Ising model on the double hcp lattice, with J₁, J₁′, J₁″, J₂, J₃ and J₄

The infinite double hcp lattice has sites (0,0,0), (0,0,2) of type A and (0,1,−1), (1,0,1) of type B, repeated with periods (1,1,0), (−1,2,0) and (0,0,4), with metric R² = x² + xy + y² + 2z². Each site has a spin σ = ±1, and H = Σ J σᵢσⱼ, counting each pair once, with couplings labelled by symmetry class.

class | R² | example | pairs per site
1 | 3 | (0,0,0) to (1,0,1), A–B | 3
1′ | 3 | (0,0,0) to (1,1,0), A–A | 3/2
1″ | 3 | (1,0,1) to (0,2,1), B–B | 3/2
2 | 6 | (0,0,0) to (0,2,1), A–B | 3
3 | 8 | (0,0,0) to (0,0,2), A–A | 1/2
4 | 9 | (0,0,0) to (2,1,1), A–B | 6

Bound the ground-state energy per site, E₀, for (J₁, J₁′, J₁″, J₂, J₃, J₄) = (−5, 5, 3, 1, −1, 1), (12, 7, 6, −5, −4, −3), (−6, −6, 5, 2, −3, 2) and (4, 1, 2, 2, −1, −1).

With spatial averages C = ⟨σᵢσⱼ⟩, the energy per site is E = 3J₁C₁ + (3/2)J₁′C₁′ + (3/2)J₁″C₁″ + 3J₂C₂ + (1/2)J₃C₃ + 6J₄C₄. An inequality that holds in every state of a small cluster can be averaged over all the cluster's symmetry images. That makes it a linear constraint on these moments in any configuration, periodic or not. Below, a, b, c, … are the values on a cluster's sites, in order, and brackets give the classes of their pairs. Each step adds a constraint that the last optimum violates, and minimizes E again. The steps were picked from a wider search, with the final certificate known.

For (−5, 5, 3, 1, −1, 1), E = −15C₁ + (15/2)C₁′ + (9/2)C₁″ + 3C₂ − (1/2)C₃ + 6C₄. Term by term, E ≥ −73/2 at the moments (C₁, C₁′, C₁″, C₂, C₃, C₄) = (1, −1, −1, −1, 1, −1).
On the equilateral triangle a (0,0,0), b (1,1,0), c (1,0,1) [ac, bc in class 1; ab in 1′], ⟨(a+b−c)²⟩ = 3 − 4C₁ + 2C₁′ ≥ 1, as the sum is odd, so L₁ = 1 − 2C₁ + C₁′ ≥ 0. It was −2 at the last optimum; now linear programming gives E ≥ −43/2 at (1, 1, −1, −1, 1, −1).
On the right triangle a (0,0,0), b (2,1,1), c (0,2,1) [bc in 1″; ac in 2; ab in 4], (a+b+c)² ≥ 1 gives L₂ = 1 + C₁″ + C₂ + C₄ ≥ 0. It was −2; now E ≥ −31/2 at (1, 1, −1, 1, 1, −1).
On (0,0,0), (0,−1,1), (1,0,1) [ab, ac in 1; bc in 1″], (b+c−a)² ≥ 1 gives L₃ = 1 − 2C₁ + C₁″ ≥ 0. It was −2, but (0, −1, −1, 1, 1, −1) still reaches −31/2.
On (0,0,0), (−1,2,0), (2,1,1) [ab in 1′; ac, bc in 4], (a+b+c)² ≥ 1 gives L₄ = 1 + C₁′ + 2C₄ ≥ 0. It was −2; now E ≥ −25/2 at (1, 1, 1, −1, 1, −1).
The certificate is E + 25/2 = 6L₁ + 3L₂ + (3/2)L₃ + (3/2)L₄ + (1/2)(1 − C₃), in which no term is negative. From above, a search of periodic cells suggests σ = −1 only where y ≡ 0, 1 mod 4 (16-site cell). Per cell 16 of 48, 16 of 24, 16 of 24, 32 of 48, 0 of 8 and 64 of 96 pairs are antiparallel, and the moments are (1/3, −1/3, −1/3, −1/3, 1, −1/3), so E₀ = −25/2.
Relative to the ordering energy (a uniformly random configuration’s energy minus this one’s), 25/2, the gap went 192%, 72%, 24%, 24%, 0, and dropping one constraint reopens it to 72% (L₁), 24% (L₂), 24% (L₃) or 24% (L₄). The simpler choice of σ = −1 only where x + y + z ≡ 0 mod 2 (8-site cell) has moments (1/3, −1/3, −1/3, −1, 1, 1/3), so the certificate's nonzero term is L₄ = 4/3, and it lies (3/2)·(4/3) = 2 above the lower bound.

For (12, 7, 6, −5, −4, −3), E = 36C₁ + (21/2)C₁′ + 9C₁″ − 15C₂ − 2C₃ − 18C₄. With L₁ to L₄, E ≥ −181/2 at (−1, −1, −1, 1, 1, 1).
On the sites of L₁, (a+b+c)² ≥ 1 gives L₅ = 1 + 2C₁ + C₁′ ≥ 0. It was −2; now E ≥ −139/2 at (−1, 1, −1, 1, 1, 1).
On the sites of L₂, (b+c−a)² ≥ 1 gives L₆ = 1 + C₁″ − C₂ − C₄ ≥ 0. It was −2; now E ≥ −103/2 at (−1, 1, 1, 1, 1, 1).
On (0,0,0), (1,1,0), (0,−1,1) [ac in 1; ab in 1′; bc in 4], (a−b+c)² ≥ 1 gives L₇ = 1 + C₁ − C₁′ − C₄ ≥ 0. It was −2; now E ≥ −83/2 at (−1/3, −1/3, 1, 1, 1, 1).
On (0,0,0), (1,0,1), (0,2,1) [ab in 1; bc in 1″; ac in 2], (a+b−c)² ≥ 1 gives L₈ = 1 + C₁ − C₁″ − C₂ ≥ 0. It was −4/3; now E ≥ −75/2 at (−1/3, −1/3, 1/3, 1/3, 1, 1).
On the sites of L₄, (a+b−c)² ≥ 1 gives L₉ = 1 + C₁′ − 2C₄ ≥ 0. It was −4/3; now E ≥ −73/2 at (−1/2, 0, 0, 1/2, 1, 1/2).
On a (2,−1,0), b (0,0,0), c (1,0,1), d (2,1,1), e (0,2,1) [ac, bc in 1; ab in 1′; cd, ce, de in 1″; ad, be in 2; ae, bd in 4], ⟨(a+b+c−d−e)²⟩ = 5 + 4C₁ + 2C₁′ − 2C₁″ − 4C₂ − 4C₄ ≥ 1, so L₁₀ = 2 + 2C₁ + C₁′ − C₁″ − 2C₂ − 2C₄ ≥ 0. It was −1; now E ≥ −71/2 at (−2/3, 1/3, −1/3, 2/3, 1, 0).
On the sites of L₃, (a+b+c)² ≥ 1 gives L₁₁ = 1 + 2C₁ + C₁″ ≥ 0. It was −2/3; now E ≥ −63/2 at (−1/3, −1/3, −1/3, 1/3, 1, 1/3).
The certificate is E + 63/2 = 4L₅ + 5L₆ + (3/2)L₉ + 5L₁₀ + 9L₁₁ + 2(1 − C₃). Take σ = −1 only where y + 2z ≡ 0, 1 mod 4 (16-site cell). Per cell 32 of 48, 16 of 24, 16 of 24, 16 of 48, 0 of 8 and 32 of 96 pairs are antiparallel, which matches the optimum, so E₀ = −63/2.
Relative to the ordering energy, 63/2, the gap went 187%, 121%, 63%, 32%, 19%, 16%, 13%, 0, and dropping one constraint reopens it to 6.3% (L₅), 16% (L₆), 6.3% (L₉), 16% (L₁₀) or 13% (L₁₁). For general couplings the multipliers are (4J₁′ + J₁″ + 8J₄ − J₁ − 2J₂)/2 on L₅, J₁′ + J₁″ + 2J₄ − J₁ − 2J₂ on L₆, (3J₂ − 6J₄)/2 on L₉, (J₁ − J₁′ − J₁″ − J₂ − 2J₄)/2 on L₁₀, (3J₁ − 3J₁′ + 3J₂ − 6J₄)/2 on L₁₁ and −J₃/2 on (1 − C₃). Varying J₃ alone, the proof holds for J₃ ≤ 0.

For (−6, −6, 5, 2, −3, 2), E = −18C₁ − 9C₁′ + (15/2)C₁″ + 6C₂ − (3/2)C₃ + 12C₄. With L₁ to L₁₁, E ≥ −39 at (1, 1, 1, −1, 1, −1).
On the sites of L₇, (b+c−a)² ≥ 1 gives L₁₂ = 1 − C₁ − C₁′ + C₄ ≥ 0. It was −2; now E ≥ −21 at (3/5, 1/5, 1/5, −1, 1, −1/5).
On (0,0,0), (1,1,0), (0,2,1) [bc in 1; ab in 1′; ac in 2], (a−b+c)² ≥ 1 gives L₁₃ = 1 − C₁ − C₁′ + C₂ ≥ 0. It was −4/5; now E ≥ −39/2 at (1/2, 0, 0, −1/2, 1, −1/2).
On a (2,−1,0), b (0,0,0), c (1,1,0), d (2,1,1), e (0,2,1) [cd, ce in 1; ab, ac, bc in 1′; de in 1″; ad, be in 2; ae, bd in 4], ⟨(a+b−c+d+e)²⟩ = 5 − 4C₁ − 2C₁′ + 2C₁″ + 4C₂ + 4C₄ ≥ 1, so L₁₄ = 2 − 2C₁ − C₁′ + C₁″ + 2C₂ + 2C₄ ≥ 0. It was −1; now E ≥ −18 at (0, 1, −1, 0, 1, 0).
On a (0,0,0), b (1,1,0), c (1,0,1), d (2,1,1), e (0,2,1) [ac, bc, bd, be in 1; ab in 1′; cd, ce, de in 1″; ae in 2; ad in 4], ⟨(a−b+c+d+e)²⟩ = 5 − 4C₁ − 2C₁′ + 6C₁″ + 2C₂ + 2C₄ ≥ 1, so L₁₅ = 2 − 2C₁ − C₁′ + 3C₁″ + C₂ + C₄ ≥ 0. It was −2; now E ≥ −219/13 at (5/13, 1/13, −3/13, 1/13, 1, −7/13).
On (−2,1,0), (1,0,1), (0,2,1) [bc in 1″; ab, ac in 4], (a+b+c)² ≥ 1 gives L₁₆ = 1 + C₁″ + 2C₄ ≥ 0. It was −4/13; now E ≥ −84/5 at (2/5, 1/5, −1/5, 0, 1, −2/5).
On a (0,0,0), b (−2,1,0), c (1,1,0), d (−1,2,0), e (0,−1,1), f (1,0,1), g (0,2,1), add these lines, whose means follow the arrows:
  −(af + cg + dg) − 2ae → −5C₁
  cd − (ab + ac + ad) → −2C₁′
  ef + fg → 2C₁″
  be → C₂
  bf + bg + ce + de → 4C₄
Over 2⁷ states the least sum is −4, so L₁₇ = 4 − 5C₁ − 2C₁′ + 2C₁″ + C₂ + 4C₄ ≥ 0. It was −2/5; now E ≥ −117/7 at (3/7, 3/7, −1/7, −1/7, 1, −1/7).
The certificate is E + 117/7 = (18/7)L₃ + (75/14)L₁₂ + (18/7)L₁₄ + (9/14)L₁₅ + (3/14)L₁₇ + (3/2)(1 − C₃). Take σ = −1 only where 4x − y ≡ 0, 1, 4, 5, 16, 17, 20 mod 21 (28-site cell). Per cell 24 of 84, 12 of 42, 24 of 42, 48 of 84, 0 of 14 and 96 of 168 pairs are antiparallel, which matches the optimum, so E₀ = −117/7.
Relative to the ordering energy, 117/7, the gap went 133%, 26%, 17%, 7.7%, 0.79%, 0.51%, 0, and dropping one constraint reopens it to 0.51% (L₁₂), 7.7% (L₁₅) or 0.51% (L₁₇). Dropping just L₃ or L₁₄ costs nothing. As C₁″ = −1/7 − (2/7)L₃ − (3/7)L₁₂ − (2/7)L₁₄ + (3/7)L₁₅ + (1/7)L₁₇, any configuration within ε of E₀ has −1/7 − (1/9)ε ≤ C₁″ ≤ −1/7 + (2/3)ε.

For (4, 1, 2, 2, −1, −1), E = 12C₁ + (3/2)C₁′ + 3C₁″ + 6C₂ − (1/2)C₃ − 6C₄. With L₁ to L₁₇, E ≥ −31/2 at (−1/2, 0, 0, −1, 1, 1/2).
On the sites of L₈, (a+b+c)² ≥ 1 gives L₁₈ = 1 + C₁ + C₁″ + C₂ ≥ 0. It was −1/2; now E ≥ −14 at (−1/2, 0, 1/2, −1, 1, 1/2).
On (0,0,0), (1,0,1), (2,1,1) [ab in 1; bc in 1″; ac in 4], (a+b−c)² ≥ 1 gives L₁₉ = 1 + C₁ − C₁″ − C₄ ≥ 0. It was −1/2; now E ≥ −25/2 at (−1/2, 0, 0, −1/2, 1, 1/2).
On a (0,0,0), b (−2,1,0), c (−1,2,0), d (1,0,1), e (0,2,1) [ad, ce in 1; ab, ac, bc in 1′; de in 1″; ae, cd in 2; bd, be in 4], ⟨(a−b+c+d+e)²⟩ = 5 + 4C₁ − 2C₁′ + 2C₁″ + 4C₂ − 4C₄ ≥ 1, so L₂₀ = 2 + 2C₁ − C₁′ + C₁″ + 2C₂ − 2C₄ ≥ 0. It was −1; now E ≥ −52/5 at (−1/5, −3/5, 1/5, −1, 1, 1/5).
On the sites of L₂, (a−b+c)² ≥ 1 gives L₂₁ = 1 − C₁″ + C₂ − C₄ ≥ 0. It was −2/5; now E ≥ −41/4 at (−1/4, −1/2, 0, −3/4, 1, 1/4).
On a (0,0,0), b (1,1,0), c (−1,2,0), d (1,0,1), e (0,2,1) [ad, bd, be, ce in 1; ab, ac, bc in 1′; de in 1″; ae, cd in 2], ⟨(a+b+c+d+e)²⟩ = 5 + 8C₁ + 6C₁′ + 2C₁″ + 4C₂ ≥ 1, so L₂₂ = 2 + 4C₁ + 3C₁′ + C₁″ + 2C₂ ≥ 0. It was −2; now E ≥ −19/2 at (−1/2, 0, 0, 0, 1, 1/2).
On a (0,0,0), b (1,1,0), c (1,0,1), d (0,2,1), e (−2,3,1) [ac, bc, bd in 1; ab in 1′; cd, de in 1″; ad in 2; ae, be in 4; ce in a further class 4‴, with R² = 9], ⟨(a+b+c+d−e)²⟩ = 5 + 6C₁ + 2C₁′ + 2C₂ − 4C₄ − 2C₄‴ ≥ 1, so 2 + 3C₁ + C₁′ + C₂ − 2C₄ − C₄‴ ≥ 0. On a (0,0,0), b (−2,1,0), c (0,−1,1), d (1,0,1), e (0,2,1) [ac, ad in 1; ab in 1′; cd, de in 1″; ae, bc in 2; bd, be in 4; ce in 4‴], ⟨(a−b+c+d+e)²⟩ = 5 + 4C₁ − 2C₁′ + 4C₁″ − 4C₄ + 2C₄‴ ≥ 1, so 2 + 2C₁ − C₁′ + 2C₁″ − 2C₄ + C₄‴ ≥ 0. Adding these two cancels C₄‴ and leaves L₂₃ = 4 + 5C₁ + 2C₁″ + C₂ − 4C₄ ≥ 0. It was −1/2; now E ≥ −28/3 at (−5/9, 1/9, 1/9, −1/9, 1, 1/3).
The certificate is E + 28/3 = (4/3)L₇ + (1/2)L₁₉ + (17/12)L₂₀ + (17/12)L₂₂ + (1/3)L₂₃ + (1/2)(1 − C₃). Take σ = −1 only where x + y + 3z ≡ 0, 1, 2 mod 6 (24-site cell). Per cell 56 of 72, 16 of 36, 16 of 36, 40 of 72, 0 of 12 and 48 of 144 pairs are antiparallel, which matches the optimum, so E₀ = −28/3.
Relative to the ordering energy, 28/3, the gap went 66%, 50%, 34%, 11%, 9.8%, 1.8%, 0, and dropping one constraint reopens it to 1.8% (L₁₉), 14% (L₂₀), 9.8% (L₂₂) or 1.8% (L₂₃). Dropping just L₇ costs nothing. For general couplings the multipliers are (19J₁ − 10J₁′ − J₁″ − 7J₂ + 42J₄)/6 on L₇, (J₁′ + J₂ − J₁ − 2J₁″ − 6J₄)/2 on L₁₉, (20J₂ − 8J₁ − J₁′ − J₁″ − 12J₄)/12 on L₂₀, (10J₁ − J₁′ − J₁″ + 2J₂ + 24J₄)/12 on L₂₂, (J₁′ + J₁″ − J₁ − 2J₂ − 6J₄)/3 on L₂₃ and −J₃/2 on (1 − C₃). Varying J₃ alone, the proof holds for J₃ ≤ 0.

The searches whose results were kept took 1 s.